Free energy of the four-level solid-on-solid model on the kagome lattice

The infinite kagome lattice has sites A, B and C in each cell (x,y). The bonds are A–B, A–B(−1,0), A–C, A–C(0,−1), B–C, B–C(1,−1) and their translates, where a bare letter means cell 0. Each site has a height h = 0 to 3, with steps gᵢⱼ = |hᵢ − hⱼ|, and eᵢ is 1 at either wall (h = 0 or 3) and 0 between them. The Boltzmann weight has a factor (2/3)^gᵢⱼ for each bond and (1/2)^eᵢ for each site. Z sums these weights on a box of N sites with free boundaries. Bound p = lim (ln Z)/N, which is −βf per site.

Bounds are rounded outwards (lower ones down, upper ones up). Gaps and percentages come from the printed numbers.

Give the states 0, 1, 2, 3 independent probabilities (1/18, 4/9, 4/9, 1/18) on every site. By Gibbs–Bogoliubov, p is at least any state's entropy plus its mean log weight, here 1.0420 + (115/81) ln(2/3) + (1/9) ln(1/2), so p ≥ 0.3893.

Order the sites by y, then x, then letter, and write the weight as a product of one factor W per site, which depends on that site and on a few earlier ones, its shield. Summing over the last site turns its W into a number R(shield), and so on backwards, so each site multiplies Z by between min R and max R. Moving a positive factor from some sites in one W to their translates in another leaves p unchanged, and can make R more even. Each site is numbered 0, and its shield 1, 2, … is the first k of its list.
A: B(−1,0), C(0,−1), C(1,−1), C(−1,0), C(2,−1)
B: A, C(1,−1), C(2,−1), C(−1,0), C(3,−1)
C: B, A, C(−1,0), C(2,−1), C(−2,0)
Shield states are listed up to reflecting the heights.

With nothing moved, only the sites that interact with site 0 matter.
A: W = (2/3)^(g₀₁ + g₀₂) · (1/2)^e₀, so R(00) = 0.500 + 0.444 + 0.198 + 0.044 = 1.186, R(01) = R(10) = 0.333 + 0.667 + 0.296 + 0.066 = 1.362, R(02) = R(13) = 0.2222 + 2×0.4444 + 0.0988 ≈ 1.210, R(03) = 2×0.14815 + 2×0.29630 = 0.8889, R(11) = 0.222 + 1 + 0.444 + 0.099 = 1.765, R(12) = 2×0.148 + 2×0.667 = 1.630.
B: W = (2/3)^(g₀₁ + g₀₂) · (1/2)^e₀, so R(00) = 0.500 + 0.444 + 0.198 + 0.044 = 1.186, R(01) = R(10) = 0.333 + 0.667 + 0.296 + 0.066 = 1.362, R(02) = R(13) = 0.2222 + 2×0.4444 + 0.0988 ≈ 1.210, R(03) = 2×0.14815 + 2×0.29630 = 0.8889, R(11) = 0.222 + 1 + 0.444 + 0.099 = 1.765, R(12) = 2×0.148 + 2×0.667 = 1.630.
C: W = (2/3)^(g₀₁ + g₀₂) · (1/2)^e₀, so R(00) = 0.500 + 0.444 + 0.198 + 0.044 = 1.186, R(01) = R(10) = 0.333 + 0.667 + 0.296 + 0.066 = 1.362, R(02) = R(13) = 0.2222 + 2×0.4444 + 0.0988 ≈ 1.210, R(03) = 2×0.14815 + 2×0.29630 = 0.8889, R(11) = 0.222 + 1 + 0.444 + 0.099 = 1.765, R(12) = 2×0.148 + 2×0.667 = 1.630.
Hence, rounding outwards, 0.8888 × 0.8888 × 0.8888 ≤ e^(3p) ≤ 1.766 × 1.766 × 1.766, and −0.118 ≤ p ≤ 0.569.

At k = 2, move factors from 1 of A to 0 of B; 2 of A to 0 of C; 1 of B to 0 of A; 2 of B to 0 of C; 2 of C to 0 of A; 1 of C to 0 of B and 1,2 of A to 0,2 of B.
A: W = (2/3)^(g₀₁ + g₀₂) · (1/2)^e₀ · (4/3)^(e₁ + e₂) · (5/7)^(2e₀) · (12/11)^g₁₂, so R(00) = 0.454 + 0.790 + 0.351 + 0.040 = 1.635, R(01) = R(10) = 0.247 + 0.970 + 0.431 + 0.049 = 1.697, R(02) = R(13) = 0.180 + 2×0.705 + 0.080 = 1.670, R(03) = 2×0.1745 + 2×0.6839 ≈ 1.717, R(11) = 0.1134 + 1 + 0.4444 + 0.0504 ≈ 1.608, R(12) = 2×0.08246 + 2×0.72727 ≈ 1.619.
B: W = (2/3)^(−e₂ + g₀₁ + g₀₂) · (1/2)^e₀ · (3/4)^e₀ · (7/5)^(−e₀ + e₁) · (11/12)^g₀₂, so R(00) = 0.5625 + 0.8556 + 0.3486 + 0.0380 ≈ 1.805, R(01) = 1.584, R(02) = 1.401, R(03) = 0.128 + 0.523 + 0.570 + 0.167 = 1.388, R(10) = 1.599, R(11) = 1.561, R(12) = 1.417, R(13) = 1.411.
C: W = (2/3)^(e₀ + g₀₁ + g₀₂) · (1/2)^e₀ · (3/4)^e₀ · (7/5)^(e₁ + e₂), so R(00) = 0.490 + 0.871 + 0.387 + 0.043 = 1.791, R(01) = R(10) = 0.2333 + 0.9333 + 0.4148 + 0.0461 ≈ 1.628, R(02) = R(13) = 0.156 + 2×0.622 + 0.069 = 1.469, R(03) = 2×0.145 + 2×0.581 = 1.452, R(11) = 0.1111 + 1 + 0.4444 + 0.0494 ≈ 1.605, R(12) = 2×0.07407 + 2×0.66667 ≈ 1.481.
Hence, rounding outwards, 1.608 × 1.388 × 1.451 ≤ e^(3p) ≤ 1.717 × 1.805 × 1.792, and 0.391 ≤ p ≤ 0.572.

Next, arbitrary moved factors are optimized for each side separately, the lower one by a local search. The upper bound is then the Markov entropy decomposition, which replaces the entropy per site by that of a site given its shield. Gaps are relative to Δ = p − 0.0261, the gain over uniformly random states, which is 0.418 at the midpoint of the best bounds.
k | shield states | p ≥ | p ≤ | gap/Δ | time
2 | 24 | 0.422 | 0.470 | 11% | 0.1 s
3 | 96 | 0.4420 | 0.4467 | 1.1% | 0.2 s
4 | 384 | 0.4430 | 0.4457 | 0.65% | 0.4 s
5 | 1,536 | 0.44399 | 0.44468 | 0.17% | 1 s

Adding C(1,−1) for A, C(2,−1) for B and C(−1,0) for C at k = 3 divides the gap by 10, while adding C(−1,0) for A, C(−1,0) for B and C(2,−1) for C at k = 4 removes 43% of it. The Bethe approximation, 0.4376, lies 1.5% of Δ below the best lower bound. At k = 4, the upper bound is 0.569 with nothing moved, 0.4908 with one-site factors and 0.4457 with pairs, as with all factors.

The local distribution that attains the k = 5 upper bound has, uncertified, ⟨gᵢⱼ⟩ = 0.580 and ⟨eᵢ⟩ = 0.124, against 0.710 and 0.111 in the product state. With the weight (1/2)^(eᵢ) changed to w^(eᵢ), w = 5/11 gives p ≤ 0.43355 and w = 11/20 gives p ≤ 0.45719. As p is convex in ln w, with slope ⟨eᵢ⟩, chords to p ≥ 0.44399 prove 0.109 ≤ ⟨eᵢ⟩ ≤ 0.139, averaged over sites.